A particle in an octomino

A · B ·
C D E F
G · H ·

A to H are unit squares. Bound the lowest eigenvalue λ of the continuum −∇² in the lettered region, with ψ = 0 on its walls. Which shared edges matter most to the lower bound?

Bounds are rounded outwards (lower ones down, upper ones up). Gaps, losses and percentages come from the printed bounds.

Enlarging the region lowers λ, so the enclosing 4×3 box gives λ ≥ π²(1/16 + 1/9) ≥ 1.713. Rounding it into a disc of the same area 8 also lowers it (Faber–Krahn), so λ ≥ 2.4048²π/8 ≥ 2.271. Along a wall-to-wall chord of length ℓ, the kinetic energy is at least π²/ℓ² per unit probability. Summed over the axis-parallel chords through a point, 1/ℓ² is 1/16 + 1/9 = 25/144 in C and E; 1/16 + 1 = 17/16 in D and F; 1/9 + 1 = 10/9 in A, B, G and H. So λ ≥ 25π²/144 ≥ 1.713.

The inscribed 4×1 rectangle CDEF gives λ ≤ 17π²/16 ≤ 10.49. A better trial state mixes the normalized ground states of three rectangles, each extended by zero: u₁ on CDEF (4×1, level 10.49), u₂ on ACG (1×3, level 10.97) and u₃ on BEH (1×3, level 10.97). Where they overlap, (∫uᵢuⱼ, ∫∇uᵢ·∇uⱼ) is (0.171, 0.295) for u₁u₂; (0.415, 0.712) for u₁u₃. These are rounded to the safe side, and ψ = 5u₁ + 2u₂ + 4u₃ has ∫ψ² ≥ 65.02 and ∫|∇ψ|² ≤ 516.03, so λ ≤ 7.937.

Hersch's method gives each shared edge its own number p, and adds p∫ψ² over that edge to the energy on one side and −p∫ψ² on the other, which changes nothing in total. Each square then separates into intervals with these Robin coefficients at their ends (∞ at walls), and λ is at least the lowest square's level. The table gives each interval's two coefficients and its ground state, with rounded constants and coordinates measured within the square, and adds up the exact levels, each rounded down.

square | x ends: ground state | y ends: ground state | level ≥
A | (∞, ∞): sin(πx) | (−2, ∞): sinh(1.92(1−y)) | 9.86 − 3.67 = 6.19
B | (∞, ∞): sin(πx) | (−2, ∞): sinh(1.92(1−y)) | 9.86 − 3.67 = 6.19
C | (∞, 0.3): sin(1.74x) | (2, 2): cos(1.72y − 0.86) | 3.03 + 2.96 = 5.99
D | (−0.3, −1.9): cosh(2.00x − 0.15) | (∞, ∞): sin(πy) | −3.99 + 9.86 = 5.87
E | (1.9, 2): cos(1.70x − 0.84) | (2, 2): cos(1.72y − 0.86) | 2.90 + 2.96 = 5.86
F | (−2, ∞): sinh(1.92(1−x)) | (∞, ∞): sin(πy) | −3.67 + 9.86 = 6.19
G | (∞, ∞): sin(πx) | (∞, −2): sinh(1.92y) | 9.86 − 3.67 = 6.19
H | (∞, ∞): sin(πx) | (∞, −2): sinh(1.92y) | 9.86 − 3.67 = 6.19

Hence λ ≥ 5.86, set by E. Subdividing tightens this. Each row below uses the optimal p on its grid for the lower bound, and Rayleigh–Ritz with piecewise biquadratic functions for the upper one. Graded parts grow as 1:3:5:… from both ends.

parts per side | numbers p | functions | lower | upper | gap/upper | time
1 | 7 | 15 | 5.94 | 6.78 | 12% | 5 ms
2 equal | 46 | 93 | 5.95 | 6.71 | 11% | 9 ms
4 equal | 220 | 441 | 6.23 | 6.63 | 6.0% | 20 ms
8 equal | 952 | 1905 | 6.41 | 6.60 | 2.9% | 60 ms
8 graded | 952 | 1905 | 6.498 | 6.579 | 1.2% | 60 ms
16 graded | 3952 | 7905 | 6.552 | 6.576 | 0.36% | 0.3 s

The certificate's 5.86 closes 83% of the gap between Faber–Krahn's 2.271 and the upper bound 6.576.

The undivided squares give 5.949 with optimal p. Here one edge at a time is held at p = 0, a plain Neumann cut, and the others are re-optimized.

edge | size of its best p | λ ≥ | loss
B–E or E–H | 2.06 | 4.551 | 1.398
E–F | 2.06 | 4.564 | 1.385
D–E | 1.89 | 4.581 | 1.368
C–D | 0.24 | 5.575 | 0.374
A–C or C–G | 2.06 | 5.831 | 0.118